Four quantum particles joined as a network of 4 bonds: bounds from springs

Four distinguishable particles of mass 1 move in the three-dimensional continuum at zero total momentum. They are bonded along 14, 23, 24, 34, and H = Σpᵢ²/2mᵢ + Σ_bonds v(r), with ħ = 1. Bound the ground-state energy E for v = −1/r and v = r⁴.

Bounds are rounded outwards (lower ones down, upper ones up), and the constants in their formulas in the safe direction. Percentages come from the printed numbers.

If the kinetic energy is at least Σap², with each p conjugate to its bond, then E is at least the sum of the lowest levels e(a) of ap² + v. The naive split divides each particle's 1/2m equally among its bonds. Any springs kr²/2 on the bonds give a split that wastes nothing: if their ground state has ⟨r²⟩ = (3/2)D on a bond, then a = kD²/2 and p = Σₗ⟨rₗ·r⟩pₗ/⟨r²⟩ (optimized Hall–Post). In the tables D, a and e are rounded down in turn, and sums count each bond of a row. For k = 1 the normal modes' z = ω² solve (z − 1)(z − 3)(z − 4) = 0, and are 1, 3, 4, so Σω = ΣD ≈ 4.732.
bonds | naive a | D | a
14 | 1/2 + 1/6 = 2/3 | 1.333333 | 0.888888
23 | 1/4 + 1/4 = 1/2 | 1.154700 | 0.666666
24, 34 | 1/4 + 1/6 = 5/12 | 1.122008 | 0.629450

For v = −1/r, scaling gives e(a) = −0.25/a. The best springs obey k ∝ 1/D^(3/2), solved by iteration (0.03 s) and rounded.
bond | naive e | e at k = 1 | tuned k | D | a | e
14 | −0.3750 | −0.2813 | 0.45 | 1.9414 | 0.8480 | −0.2949
23 | −0.5000 | −0.3751 | 0.96 | 1.1704 | 0.6575 | −0.3803
24 (×2) | −0.6000 | −0.3972 | 1 | 1.1386 | 0.6482 | −0.3857
Summing over bonds gives E ≥ −2.0750 (naive), −1.4508 (k = 1) and −1.4466 (tuned k). Parabolas α + 0.0402 kr²/2 that touch v lie above it, so envelope theory gives Σα + (3/2)Σω ≤ −1.9283 + 6.4119 × √0.0402, and E ≤ −0.6427. A Gaussian with variances sD has ⟨H⟩ ≤ 1.6030/s − 2.8055/√s, so E ≤ −1.2275 at s = 1.31. Write it as exp(−ρ²/4s). Any function of this hyperradius ρ sees at most −0.71245∇² − 7.6916/ρ in 9 dimensions, the operator that reproduces those terms, so E ≤ −1.2974. A sum of 50 Gaussians reaches −1.3813 (4.5 s).
Thus −1.4466 ≤ E ≤ −1.3813. Relative to the best upper bound, the three splits fall short by 50%, 5.0% and 4.7%, and the envelope misses by 53%. Tuning the springs closes 6% of the gap left at k = 1.

For v = r⁴, scaling gives e(a) ≥ 3.79967 a^(2/3). The best springs obey k ∝ D, solved by iteration (0.03 s) and rounded.
bond | naive e | e at k = 1 | tuned k | D | a | e
14 | 2.899 | 3.51272 | 1 | 1.337605 | 0.894593 | 3.52773
23 | 2.393 | 2.89968 | 0.91 | 1.214913 | 0.671586 | 2.91393
24 (×2) | 2.119 | 2.79074 | 0.89 | 1.184728 | 0.624593 | 2.77636
Summing over bonds gives E ≥ 9.530 (naive), 11.99388 (k = 1) and 11.99438 (tuned k). Parabolas α + 4 kr²/2 that touch v lie below it, so envelope theory gives Σα + (3/2)Σω ≥ −3.413 + 6.827 × √4, and E ≥ 10.241. A Gaussian with variances sD has ⟨H⟩ ≤ 1.7070/s + 91.086 s², so E ≤ 12.146 at s = 0.211. Functions of its hyperradius see at most −0.75867∇² + 0.92007 ρ⁴ in 9 dimensions, so E ≤ 12.074. A sum of 50 Gaussians reaches 12.024 (1.4 s).
Thus 11.99438 ≤ E ≤ 12.024. Relative to the best upper bound, the three splits fall short by 21%, 0.25% and 0.25%, and the envelope misses by 15%. Tuning the springs closes 2% of the gap left at k = 1.